Temple and Schur bounds for Mn₅ as a triangular bipyramid

Sites 1, 2, 3 are Mn²⁺ (s = 5/2); sites 4, 5 are Mn³⁺ (s = 2). H = Σ J Sᵢ·Sⱼ over 9 bonds (model values, cm⁻¹):
J = 6 on 1–4, 1–5, 3–4, 3–5
J = 5 on 2–5
J = 4 on 2–4
J = 1 on 1–2, 1–3, 2–3
Bound E(S), the lowest energy of total spin S, and find the ground state's spin.

Bounds are rounded outwards (lower ones down, upper ones up), and the squared elements w and the terms of Schur's sum are rounded up. Errors and differences come from the printed numbers.

With S(…) summing spins, H is H₀ = S₁·S₃ + S(1,3)·S₂ + 6 S(1,2,3)·S(4,5) plus V = −2 S₂·S₄ − S₂·S₅. If S(1,3), S(1,2,3) and S(4,5) have spins a, b and c, H₀ has Kambe's levels ε = −2.5 b(b+1) − 3 c(c+1) + 3 S(S+1) − 13.125. Piece by piece,
  −2 S₂·S₄ ≥ −2×(5/2)×2 = −10
  −S₂·S₅ ≥ −(5/2)×2 = −5
So V ≥ −10 − 5 = −15.

By Weyl, a sector's nth level is at least its nth ε − 15; ρ is this bound for n = 2. Its first Kambe state has ⟨H⟩ = η ≥ E, where each bond of V adds J × projection factors × the dot product of the groups it joins. V's squared elements w to other states follow from 6j symbols, and only nonzero ones are listed. Temple gives E ≥ η − Σw/(ρ − η) if η < ρ. The Schur complement gives E ≥ L if L < ρ and Σ w/(ε − 15 − L) ≤ η − L.

S = 7/2, 95 multiplets: (a, b, c) = (5, 15/2, 4) at ε = −185.25, (4, 13/2, 4) at −147.75, (5, 13/2, 4) at −147.75, (4, 13/2, 3) at −123.75, …
  η = −185.25 − 2×(1/3)×(1/2)×(−34) − 1×(1/3)×(1/2)×(−34) = −168.25, and ρ = −162.75.
  To (5, 13/2, 4) at −147.75: w = (−2 − 1)²×8/9 = 8
  To (5, 13/2, 3) at −123.75: w = (−2 + 1)²×40/21 < 1.905
  Temple: E ≥ −168.25 − 9.905/5.5 ≥ −170.051.
  Schur: L = −169.498 works, as 8/6.748 + 1.905/30.748 ≤ 1.1856 + 0.062 = 1.2476 ≤ 1.248.

S = 5/2, 90 multiplets: (a, b, c) = (4, 13/2, 4) at ε = −168.75, (5, 13/2, 4) at −168.75, (3, 11/2, 4) at −136.25, (4, 11/2, 4) at −136.25, …
  η = −168.75 − 2×(5/13)×(1/2)×(−30) − 1×(5/13)×(1/2)×(−30) = −7875/52, between −151.4424 and −151.4423. The lowest ε is degenerate, so Weyl's E ≥ −183.75 stands.

S = 9/2, 88 multiplets: (a, b, c) = (5, 15/2, 4) at ε = −158.25, (5, 15/2, 3) at −134.25, (4, 13/2, 4) at −120.75, (5, 13/2, 4) at −120.75, …
  η = −158.25 − 2×(1/3)×(1/2)×(−59/2) − 1×(1/3)×(1/2)×(−59/2) = −143.5, and ρ = −149.25.
  To (5, 15/2, 3) at −134.25: w = (−2 + 1)²×17/16 = 1.0625
  To (5, 13/2, 4) at −120.75: w = (−2 − 1)²×17/9 = 17
  To (5, 13/2, 3) at −96.75: w = (−2 + 1)²×34/21 < 1.62
  Temple fails, as η ≥ ρ.
  Schur: L = −149.477 works, as 1.0625/0.227 + 17/13.727 + 1.62/37.727 ≤ 4.6807 + 1.2385 + 0.043 = 5.9622 ≤ 5.977.

S = 3/2, 70 multiplets: (a, b, c) = (3, 11/2, 4) at ε = −151.25, (4, 11/2, 4) at −151.25, (5, 11/2, 4) at −151.25, (2, 9/2, 4) at −123.75, …
  η = −151.25 − 2×(5/11)×(1/2)×(−26) − 1×(5/11)×(1/2)×(−26) = −5875/44, between −133.5228 and −133.5227. The lowest ε is degenerate, so Weyl's E ≥ −166.25 stands.

Diagonalization certifies −168.54284 ≤ E(7/2) ≤ −168.54283. Errors from that upper end, relative to η − E ≈ −168.25 + 168.54283 = 0.29283, with Schur and Ritz keeping the lowest Kambe states exactly:
  Weyl: ≥ −200.25 (10828%)
  Temple: ≥ −170.051 (515%)
  1 state: ≥ −169.498 (326%), ≤ −168.25 (100%)
  3 states: ≥ −168.576 (11%), ≤ −168.500 (15%)
  5 states: ≥ −168.5451 (0.78%), ≤ −168.5384 (1.5%)
  11 states: ≥ −168.54286 (0.010%), ≤ −168.54274 (0.031%)
With the true second level, about −137.36, in place of ρ, Temple's formula would give −168.25 − 9.905/30.89 ≈ −168.571, an error of 9.6%.

For other spins Weyl gives E(1/2) ≥ −147.75 from (2, 9/2, 4), E(11/2) ≥ −140.25 from (5, 15/2, 4), E(13/2) ≥ −101.25 from (5, 15/2, 4), and no less for the rest. That leaves S = 5/2 and 7/2 open. With every sector diagonalized, E(7/2) ≤ −168.54283 and any other spin has E ≥ −156.5783, so 7/2 is lowest, by at least 11.96453 cm⁻¹.